The order of the levels of a Song–Lin-type potential for charmonium

In the continuum in three dimensions, H = −0.625∇² + V(r), in GeV and GeV⁻¹, for two quarks of mass 1.6, with V(r) = −0.9/√r + 0.5√r. A level's label starts with its number of radial nodes plus one. In what order do the lowest levels come, and how short a proof does each step have?

Bounds are rounded outwards (lower ones down, upper ones up), and each staircase's heights away from the curve that it bounds, sometimes with an extra margin. Gaps between levels come from the printed numbers.

At a fixed energy ε, w = √r times the radial function obeys w″ = Qw in the variable ln r, with Q = (ℓ + ½)² + 1.6r²(V − ε). By Sturm's theorem its zeros count the sector's levels below ε, and raising Q can only remove zeros. So a staircase above Q can prove that one level is below ε, and a staircase below Q that the next is above. The table lists consecutive levels from a validated integration, with the running number of states, not counting spin. It then gives the uncertified kinetic energy, the gap to the next level, between the middles of their intervals and relative to the lower one's kinetic energy, a separating ε, and the fewest steps found for the two staircases, with at most 60 each and round radii.

level | E between | states | ⟨T⟩ | gap | ε | steps
1s | 0.2767 and 0.2768 | 1 | 0.349 | 119% | 0.57 | 5 + 3
1p | 0.6923 and 0.6924 | 4 | 0.353 | 42% | 0.77 | 10 + 15
2s | 0.8421 and 0.8422 | 5 | 0.373 | 31% | 0.92 | 17 + 9
1d | 0.9584 and 0.9585 | 10 | 0.370 | 31% | 0.99 | 16 + 9
2p | 1.0721 and 1.0722 | 13 | 0.388 | 23% | 1.12 | 21 + 6
1f | 1.1621 and 1.1622 | 20 | 0.390 | 5.6% | – | none found
3s | 1.1838 and 1.1839 | 21 | 0.406 | 18% | 1.23 | 35 + 26
2d | 1.2560 and 1.2561 | 26 | 0.406 | 18% | 1.31 | 15 + 12
1g | 1.3306 and 1.3307 | 35 | 0.409 | – | – | –

Two of these pairs of staircases are written out below. On a step of height ±k², let a be k times its length in ln r. Then y = w′/w becomes k(y + k tanh a)/(k + y tanh a) for +k², and k(y − k tan a)/(k + y tan a) for −k². A finite first step starts w at y = k, and the last step adds a zero if it's entered with y < −k. A wall is an infinitely high step, which starts w at zero or ends the count. Each row gives the radius where a step ends, its height (proved in interval arithmetic), a, the new y and the zeros so far. The proof itself uses unrounded a and y.

For 1p < 0.77, Q = 2.25 − 1.44r^(3/2) − 1.232r² + 0.8r^(5/2), and a staircase above Q must give at least one zero:
r | height | a | y | zeros
0.9 | 2.26 | – | 1.503 | 0
1.35 | 0.64 | 0.3244 | 1.104 | 0
1.75 | −0.55 | 0.1925 | 0.7437 | 0
2.15 | −1.61 | 0.2612 | 0.3497 | 0
2.6 | −2.56 | 0.3041 | −0.1426 | 0
4 | −3.38 | 0.7920 | −2.177 | 0
4.7 | −1.32 | 0.1853 | −3.709 | 0
5.7 | 4.69 | 0.4178 | −8.821 | 0
8.1 | 37.61 | 2.155 | 7.123 | 1
∞ | wall | – | – | 1

For 2s > 0.77, Q = 0.25 − 1.44r^(3/2) − 1.232r² + 0.8r^(5/2), and a staircase below Q must give at most one zero:
r | height | a | y | zeros
0.135 | 0.16 | – | 0.4000 | 0
0.275 | −0.02 | 0.1006 | 0.3000 | 0
0.41 | −0.25 | 0.1997 | 0.1773 | 0
0.54 | −0.51 | 0.1967 | 0.03336 | 0
0.69 | −0.85 | 0.2260 | −0.1771 | 0
0.85 | −1.24 | 0.2322 | −0.4577 | 0
1.05 | −1.76 | 0.2803 | −0.9323 | 0
1.3 | −2.43 | 0.3329 | −1.855 | 0
1.65 | −3.36 | 0.4370 | −5.142 | 0
4.3 | −5.98 | 2.342 | −0.8310 | 1
4.9 | −4.7 | 0.2832 | −1.645 | 1
5.5 | −2.44 | 0.1804 | −2.390 | 1
6.2 | 1.16 | 0.1290 | −3.147 | 1
7.5 | 7.23 | 0.5118 | −4.194 | 1
∞ | 24.61 | – | k ≈ 4.961 | 1

For 1d < 0.99, Q = 6.25 − 1.44r^(3/2) − 1.584r² + 0.8r^(5/2), and a staircase above Q must give at least one zero:
r | height | a | y | zeros
1.35 | 6.26 | – | 2.502 | 0
1.85 | 2.8 | 0.5272 | 1.922 | 0
2.2 | 0.93 | 0.1671 | 1.565 | 0
2.5 | −0.37 | 0.07776 | 1.264 | 0
2.8 | −1.43 | 0.1355 | 0.9625 | 0
3.1 | −2.42 | 0.1583 | 0.6499 | 0
3.5 | −3.29 | 0.2201 | 0.2259 | 0
3.9 | −4.24 | 0.2228 | −0.2348 | 0
4.9 | −4.88 | 0.5042 | −1.544 | 0
5.4 | −3.79 | 0.1892 | −2.260 | 0
5.9 | −1.88 | 0.1214 | −3.039 | 0
6.5 | 1.64 | 0.1240 | −4.074 | 0
7.2 | 7.6 | 0.2820 | −5.584 | 0
8.2 | 19.97 | 0.5812 | −9.380 | 0
10.5 | 68.43 | 2.045 | 14.29 | 1
∞ | wall | – | – | 1

For 2p > 0.99, Q = 2.25 − 1.44r^(3/2) − 1.584r² + 0.8r^(5/2), and a staircase below Q must give at most one zero:
r | height | a | y | zeros
0.76 | 0.78 | – | 0.8832 | 0
1.15 | −0.49 | 0.2899 | 0.4899 | 0
1.5 | −1.76 | 0.3525 | 0.001672 | 0
1.9 | −3.26 | 0.4268 | −0.8191 | 0
2.45 | −5.27 | 0.5836 | −3.055 | 0
6 | −9.22 | 2.720 | −1.165 | 1
7 | −5.4 | 0.3582 | −2.506 | 1
8.3 | 1.67 | 0.2201 | −3.839 | 1
∞ | 17.47 | – | k ≈ 4.180 | 1